Onsager's lower bound for Cu⁷⁺

Cu⁷⁺ (titanium-like copper) has 22 electrons and a fixed nucleus, with H = Σᵢ(−½∇ᵢ² − 29/rᵢ) + W (continuum, nonrelativistic, atomic units), where W sums 1/rᵢⱼ over 231 pairs. Bound its lowest energy E by replacing W with a one-electron potential.

Bounds are rounded outwards (lower ones down, upper ones up). Gaps and percentages come from the printed numbers.

The Hartree–Fock determinant [Ar] 3d⁴ ⁵D gives E ≤ −1623.0. Its repulsion, 509.7, is a spherical Hartree energy of 571.0 less X = 61.3 for exchange and self-interaction. Dropping W leaves hydrogenic shells with 2, 8 and 12 electrons, so E ≥ −29²(2/2 + 8/8 + 12/18) ≥ −2242.7.

Smear each electron into a unit cloud ∝ exp(−|x − xᵢ|²/s²). By Newton's theorem two clouds repel by at most 1/rᵢⱼ, and the 22 clouds minus any screening charge σ have positive Coulomb energy, a square that we drop. If σ is a sum of Gaussians with charges q and radii a,

W ≥ Σᵢu(rᵢ) − D,  u(r) = Σq erf(r/√(a² + s²))/r − 1/(√(2π)s),  D = ΣΣqq′/√(π(a² + a′²)).

The electrons are now independent, so E is at least the sum of the 22 lowest levels of −½∇² − 29/r + u, less D. One Gaussian, with q = 18.4, a = 0.29 and s = 0.12, makes u = 18.4 erf(r/√0.0985)/r − 1/(0.12√(2π)) and D = 18.4²/(0.29√(2π)) ≤ 465.75. Sturm counts bound the levels from below, per electron: 1s² −358.46, 2s² −51.88, 2p⁶ −49.47, 3s² −14.92, 3p⁶ −13.48, 3d⁴ −10.33, so E ≥ −1269.54 − 465.75 ≥ −1735.3.

Mean radii run from 0.053 to 0.69, so let each electron take, at each r, the allowed s that makes u largest. Each row refits the parameters (the first four rows start from the later ones), and its gap is measured from −1623.0.

Gaussians in σ | total charge | allowed widths | E ≥ | gap | gap/X | seconds
1 | 18.4 | 0.12 | −1735.3 | 112.3 | 1.83 | 0.4
4 | 21.9 | 0.1 | −1715.9 | 92.9 | 1.52 | 0.3
3 | 22 | 0.068, 0.21 | −1689.7 | 66.7 | 1.09 | 0.4
3 | 21.9 | 0.051, 0.097, 0.23 | −1683.8 | 60.8 | 0.992 | 0.4
1 | 17.7 | all | −1709.4 | 86.4 | 1.41 | 0.2
2 | 21.3 | all | −1680.0 | 57.0 | 0.930 | 0.3
3 | 21.8 | all | −1677.8 | 54.8 | 0.894 | 0.7
4 | 22 | all | −1677.7 | 54.7 | 0.892 | 0.7

Of the first row's gap, more Gaussians alone remove 17%, free widths alone 23%, and both 51%.

With the single width 0.1, (q, a) = (1.4, 0.1), (7, 0.18), (5.5, 0.48), (8, 0.67) gives D ≤ 505.82 and, per electron, the lower bounds 1s² −350.69, 2s² −49.96, 2p⁶ −46.51, 3s² −12.95, 3p⁶ −11.54, 3d⁴ −8.64, so E ≥ −1210.06 − 505.82 ≥ −1715.9.

The last row's (q, a) = (1.8, 0.053), (6, 0.16), (6.4, 0.41), (7.8, 0.72) gives D ≤ 551.44 (the unrounded sum of self-energies near 24.4, 89.8, 39.9, 33.7 and cross terms near 72.3, 31.4, 21.9, 98.5, 71.6, 68.0). At a few radii, with one term for each Gaussian and the smeared electron's self-energy last, adding the terms as rounded:

r | best s | u(r) | screened charge 29 − ru
0.05 | 0.042 | 25.4 + 39.7 + 17.4 + 12.2 − 9.5 = 85.2 | 24.7
0.1 | 0.059 | 16.7 + 35.6 + 17.1 + 12.1 − 6.8 = 74.7 | 21.5
0.2 | 0.094 | 8.9 + 26.2 + 16.0 + 11.8 − 4.2 = 58.7 | 17.3
0.5 | 0.20 | 3.60 + 11.93 + 11.25 + 10.23 − 1.99 = 35.02 | 11.5
1 | 0.41 | 1.80 + 5.99 + 6.31 + 7.11 − 0.97 = 20.24 | 8.8
2 | 0.91 | 0.90 + 2.99 + 3.19 + 3.84 − 0.44 = 10.48 | 8.0

Its lowest levels, beside those of the bare nucleus:

subshell | electrons | −29²/2n² | level ≥ | running sum
1s | 2 | −421 | −336.06 | −672.12
2s | 2 | −105 | −47.08 | −766.28
2p | 6 | −105 | −42.73 | −1022.66
3s | 2 | −46.7 | −10.74 | −1044.14
3p | 6 | −46.7 | −9.26 | −1099.70
3d | 4 | −46.7 | −6.64 | −1126.26

So E ≥ −1126.26 − 551.44 ≥ −1677.7, and the gap of 54.7 is 3.4% of the upper bound's size and 11% of the repulsion. Deleting each Gaussian in turn, without refitting, costs 25, 112, 48 and 36.

Evaluating each step in the determinant splits the gap (uncertified):

source | first row | last row
smearing | 55.8 | 24.2
square: clouds about their spherical mean | 35.8 | 29.5
square: that mean minus σ | 15.7 | 0.3
the rest: orbital relaxation, mesh and rounding | 5.0 | 0.7

The hole energy, u minus the potential of σ, stands in for exchange. Per electron:

orbital | ⟨r⟩ | s there | exchange | hole energy | ratio
1s | 0.053 | 0.043 | −9.75 | −14.7 | 1.5
2s | 0.24 | 0.11 | −3.48 | −6.16 | 1.8
2p | 0.21 | 0.097 | −3.36 | −6.85 | 2.0
3s | 0.68 | 0.27 | −1.39 | −2.55 | 1.8
3p | 0.69 | 0.27 | −1.21 | −2.55 | 2.1
3d | 0.69 | 0.27 | −1.16 | −2.44 | 2.1

Summed over the determinant's electrons, hole energies overshoot exchange by 9.9, 26 and 15 in shells n = 1, 2 and 3. The gap is 8.8 times the 3d orbital's binding energy, 6.25, far too coarse for ionization energies.